Density-matrix bounds for the borylmethyl anion (H₂BCH₂⁻) as the B–C bond stretches, (8e, 8o)

The model geometry is planar C2v, with these bond lengths in Å: B–C 1.46; C–H1, C–H2 1.10; B–H3, B–H4 1.24. Angles: H1–C–B 124°, H3–B–C 122°. From there B–C is set to r = 1.2, 1.46, 1.8, 2.1, 2.5, 2.9 and 3.6 Å, the pieces moving rigidly. At each point H is the Coulomb Hamiltonian of 8 electrons in the 8 natural orbitals of a ¹A₁ CASSCF/cc-pVDZ solution, with 4 inner orbitals (3 a₁, 1 b₂) kept full. This finite model is defined by its integrals in double precision, and its lower bounds say nothing about the continuum.

Orbitals at 1.46 Å (C2v labels; main atomic weights):
1 (a₁): σ(B–C, B–H); B 2s 39%, C 2p 26%, H3/H4 1s 22%
2 (b₂): σ(B–H); H3/H4 1s 56%, B 2p 44%
3 (a₁): σ(B–C, B–H); B 2p 42%, H3/H4 1s 32%
4 (b₁): π(B–C); C 2p 62%, B 2p 37%
5 (b₁): π*(B–C); B 2p 60%, C 2p 38%
6 (a₁): σ*(B–C, B–H); B 2s 54%, H3/H4 1s 33%
7 (b₂): σ*(B–H); B 2p 48%, H3/H4 1s 41%, non-valence 10%
8 (a₁): σ*(B–C); B 2p 50%, C 2s 19%

E(r) is H's lowest singlet eigenvalue, in millihartree (mEh) from −64.826 hartree. The correlation energy will mean its depth below the restricted Hartree–Fock solution of H that is reached from Φ, the closed-shell determinant of these orbitals with most weight in that state. How do the lower bounds hold up along this path, and do MP2 or coupled cluster fall below them?

Energy bounds are rounded outwards (lower ones down, upper ones up), and MP2, CCSD and CCSD(T) energies towards E. The bounds' gaps, and the percentages that follow, come from the printed numbers.

⟨H⟩ is linear in the one- and two-electron density matrices (the moments), so its minimum under conditions that every state obeys is a lower bound, here certified in interval arithmetic. The minimizing moments are called the optimum. With annihilators a, occupations n = a†a and their total N, ⟨B†B⟩ ≥ 0 for any linear combination B of monomials aa (D), a†a† (Q) or a†a (G). For aaa (T1) or a†aa (T2), the three-electron terms cancel in ⟨B†B + BB†⟩ ≥ 0. The moments are spin-invariant, and obey the sum rules ⟨X(N − 8)⟩ = ⟨XS_z⟩ = 0 for X = 1 or a†a.

Full CI gives the trial state Ψ (¹A₁), which is numerically exact, so the gaps below are the lower bounds' own slack.
r | natural occupations | weight of Φ | correlation energy | E ≤
1.2 Å | 1.99 1.98 1.98 1.97 0.03 0.02 0.02 0.01 | 0.96 | 61.8 | 14.266
1.46 Å | 1.98 1.98 1.98 1.94 0.06 0.02 0.02 0.02 | 0.94 | 74.6 | −74.731
1.8 Å | 1.98 1.98 1.96 1.88 0.12 0.04 0.02 0.02 | 0.90 | 95.9 | −36.803
2.1 Å | 1.98 1.98 1.93 1.79 0.21 0.07 0.02 0.02 | 0.84 | 119 | 21.300
2.5 Å | 1.98 1.98 1.87 1.58 0.41 0.14 0.02 0.02 | 0.72 | 156 | 83.568
2.9 Å | 1.98 1.97 1.76 1.36 0.64 0.24 0.02 0.02 | 0.58 | 188 | 121.97
3.6 Å | 1.98 1.98 1.46 1.13 0.87 0.54 0.02 0.02 | 0.37 | 221 | 152.24

Lower bounds, with each gap as a share of the correlation energy:
r | DQ | DQG | DQG+T1 | DQG+T1+T2
1.2 Å | −140.1 (250%) | 3.14 (18%) | 12.06 (3.6%) | 14.149 (0.19%)
1.46 Å | −274.2 (267%) | −86.17 (15%) | −77.18 (3.3%) | −74.918 (0.25%)
1.8 Å | −303 (278%) | −50.16 (14%) | −40.36 (3.7%) | −37.243 (0.46%)
2.1 Å | −335 (299%) | 5.24 (13%) | 16.16 (4.3%) | 20.397 (0.76%)
2.5 Å | −423 (325%) | 64.66 (12%) | 76.45 (4.6%) | 81.915 (1.1%)
2.9 Å | −478 (319%) | 102.06 (11%) | 113.74 (4.4%) | 119.70 (1.2%)
3.6 Å | −535 (311%) | 131.4 (9.4%) | 143.08 (4.1%) | 148.42 (1.7%)
mean seconds | 0.2 | 0.3 | 0.6 | 3.6

Next is the DQG optimum, uncertified. An eigenvalue is the least value of a condition's mean square over B with coefficients of norm 1 (– if above −10⁻⁵).
r | DQG gap | largest difference from Ψ's occupations | T1 eigenvalue | T2 eigenvalue | gap closed by T1
1.2 Å | 11.126 | 0.0048 | −0.0061 | −0.0099 | 80%
1.46 Å | 11.439 | 0.0075 | −0.0077 | −0.012 | 79%
1.8 Å | 13.357 | 0.013 | −0.010 | −0.013 | 73%
2.1 Å | 16.06 | 0.014 | −0.013 | −0.019 | 68%
2.5 Å | 18.908 | 0.032 | −0.022 | −0.033 | 62%
2.9 Å | 19.91 | 0.056 | −0.029 | −0.040 | 59%
3.6 Å | 20.84 | 0.10 | −0.053 | −0.082 | 56%

At 1.46 Å, Ψ has the leading weights |22220000⟩ 0.942, |22202000⟩ 0.024, |22111001⟩ 0.0043 (digits are occupations of that point's natural orbitals, in order). The DQG optimum violates T1, for example on orbitals 1 [σ(B–C, B–H)], 4 [π(B–C)], 5 [π*(B–C)], 6 [σ*(B–C, B–H)] and 7 [σ*(B–H)]. Take B₁ = a₇↓a₆↑a₄↑ and B₂ = a₇↓a₅↑a₁↑ (braces are anticommutators).
rounded mean of | Ψ | DQG
{B₁†, B₁} = n₄↑n₆↑n₇↓ + (1−n₄↑)(1−n₆↑)(1−n₇↓) = 1 − n₄↑ − n₆↑ − n₇↓ + n₄↑n₆↑ + n₄↑n₇↓ + n₆↑n₇↓ | 0.032 | 0.035
{B₂†, B₂} = n₁↑n₅↑n₇↓ + (1−n₁↑)(1−n₅↑)(1−n₇↓) | 0.006 | −0.001
{B₁†, B₂} = [n₇↓ + (1−n₇↓)]a†₄↑a†₆↑a₅↑a₁↑ = a†₄↑a†₆↑a₅↑a₁↑ | 0.008 | 0.010
The last column's −0.001 for B₂ is already impossible, and the cross term makes it worse. For B = B₁ − 3B₂, ⟨B†B + BB†⟩ = 0.035 − 9×0.001 − 6×0.010 = −0.034, against 0.038 in Ψ. Alone, this 2×2 block gives E ≥ −86.11, closing 0.5% of the gap.

That optimum also violates T2, for example on orbitals 1 [σ(B–C, B–H)], 4 [π(B–C)] and 7 [σ*(B–H)]. For B = a†₄↓a₇↑a₁↑, {B†, B} = n₁↑(1−n₄↓)n₇↑ + (1−n₁↑)n₄↓(1−n₇↑) = n₄↓ − n₁↑n₄↓ + n₁↑n₇↑ − n₄↓n₇↑ has the mean 0.005 in Ψ, but −0.002 in that optimum. Alone, this inequality gains next to nothing.

At 3.6 Å, where the DQG gap is largest in mEh, Ψ has the leading weights |22220000⟩ 0.367, |22202000⟩ 0.261, |22111100⟩ 0.174. The DQG optimum violates T1, for example on orbitals 3 [σ(B–C)], 4 [π(B–C)], 5 [π*(B–C)] and 6 [σ*(B–C)]. Take B₁ = a₅↓a₅↑a₄↑ and B₂ = a₆↓a₄↑a₃↑.
rounded mean of | Ψ | DQG
{B₁†, B₁} = n₄↑n₅↑n₅↓ + (1−n₄↑)(1−n₅↑)(1−n₅↓) = 1 − n₄↑ − n₅↑ − n₅↓ + n₄↑n₅↑ + n₄↑n₅↓ + n₅↑n₅↓ | 0.000 | 0.009
{B₂†, B₂} = n₃↑n₄↑n₆↓ + (1−n₃↑)(1−n₄↑)(1−n₆↓) | 0.025 | −0.002
{B₁†, B₂} = −[n₄↑ + (1−n₄↑)]a†₅↑a†₅↓a₆↓a₃↑ = −a†₅↑a†₅↓a₆↓a₃↑ | 0.000 | −0.016
The last column's −0.002 for B₂ is already impossible, and the cross term makes it worse. For B = B₁ + B₂, ⟨B†B + BB†⟩ = 0.009 − 0.002 − 2×0.016 = −0.025, against 0.025 in Ψ. Alone, this 2×2 block gains next to nothing.

That optimum also violates T2, for example on orbitals 3 [σ(B–C)], 5 [π*(B–C)] and 6 [σ*(B–C)]. Take B₁ = a†₆↓a₆↑a₅↑ and B₂ = a†₅↓a₆↑a₃↑.
rounded mean of | Ψ | DQG
{B₁†, B₁} = n₅↑n₆↑(1−n₆↓) + (1−n₅↑)(1−n₆↑)n₆↓ = n₆↓ + n₅↑n₆↑ − n₅↑n₆↓ − n₆↑n₆↓ | 0.025 | 0.005
{B₂†, B₂} = n₃↑(1−n₅↓)n₆↑ + (1−n₃↑)n₅↓(1−n₆↑) | 0.001 | −0.001
{B₁†, B₂} = −[n₆↑ + (1−n₆↑)]a†₅↑a†₅↓a₆↓a₃↑ = −a†₅↑a†₅↓a₆↓a₃↑ | 0.000 | −0.016
The last column's −0.001 for B₂ is already impossible, and the cross term makes it worse. For B = B₁ + B₂, ⟨B†B + BB†⟩ = 0.005 − 0.001 − 2×0.016 = −0.028, against 0.026 in Ψ. Alone, this 2×2 block gains next to nothing.

MP2, CCSD (iterated from the CISD amplitudes) and CCSD(T) are floating-point values for the same H, on the restricted Hartree–Fock solution that Φ relaxes to. A value below a lower bound is marked with the first rung that shows it. A – means that the method was not run, the reference being too poor, or did not converge. Unmarked values lie above E.
r | HOMO–LUMO gap (hartree) | MP2 | CCSD | CCSD(T)
1.2 Å | 0.76 | 31.8 | 14.460 | 14.327
1.46 Å | 0.59 | −54.0 | −74.36 | −74.582
1.8 Å | 0.44 | −10.6 | −35.66 | −36.33
2.1 Å | 0.35 | 54.1 | 24.0 | 21.95
2.5 Å | 0.28 | 135.7 | 89.6 | 76.1 < DQG+T1
2.9 Å | 0.26 | 251.3 | 139.7 | −46.3 < DQG
3.6 Å | 0.17 | 333.0 | – | –
CCSD(T) is below this H's exact energy at 2.5 Å and 2.9 Å, at 2.9 Å by at least 119.70 − (−46.3) = 166 mEh (88% of the correlation energy).

One point's lower bound and another's upper bound enclose E(3.6 Å) − E(1.46 Å), which the trial energies put at 226.971.
conditions | at least | at most | width over that
DQG | 131.4 − (−74.731) = 206.131 | 152.24 − (−86.17) = 238.41 | 14%
DQG+T1 | 143.08 − (−74.731) = 217.811 | 152.24 − (−77.18) = 229.42 | 5.1%
DQG+T1+T2 | 148.42 − (−74.731) = 223.151 | 152.24 − (−74.918) = 227.158 | 1.8%
DQG proves that 1.46 Å is the lowest of these points in this orbital space, whereas DQ cannot rule out 1.2 Å, 1.8 Å, 2.1 Å, 2.5 Å, 2.9 Å or 3.6 Å.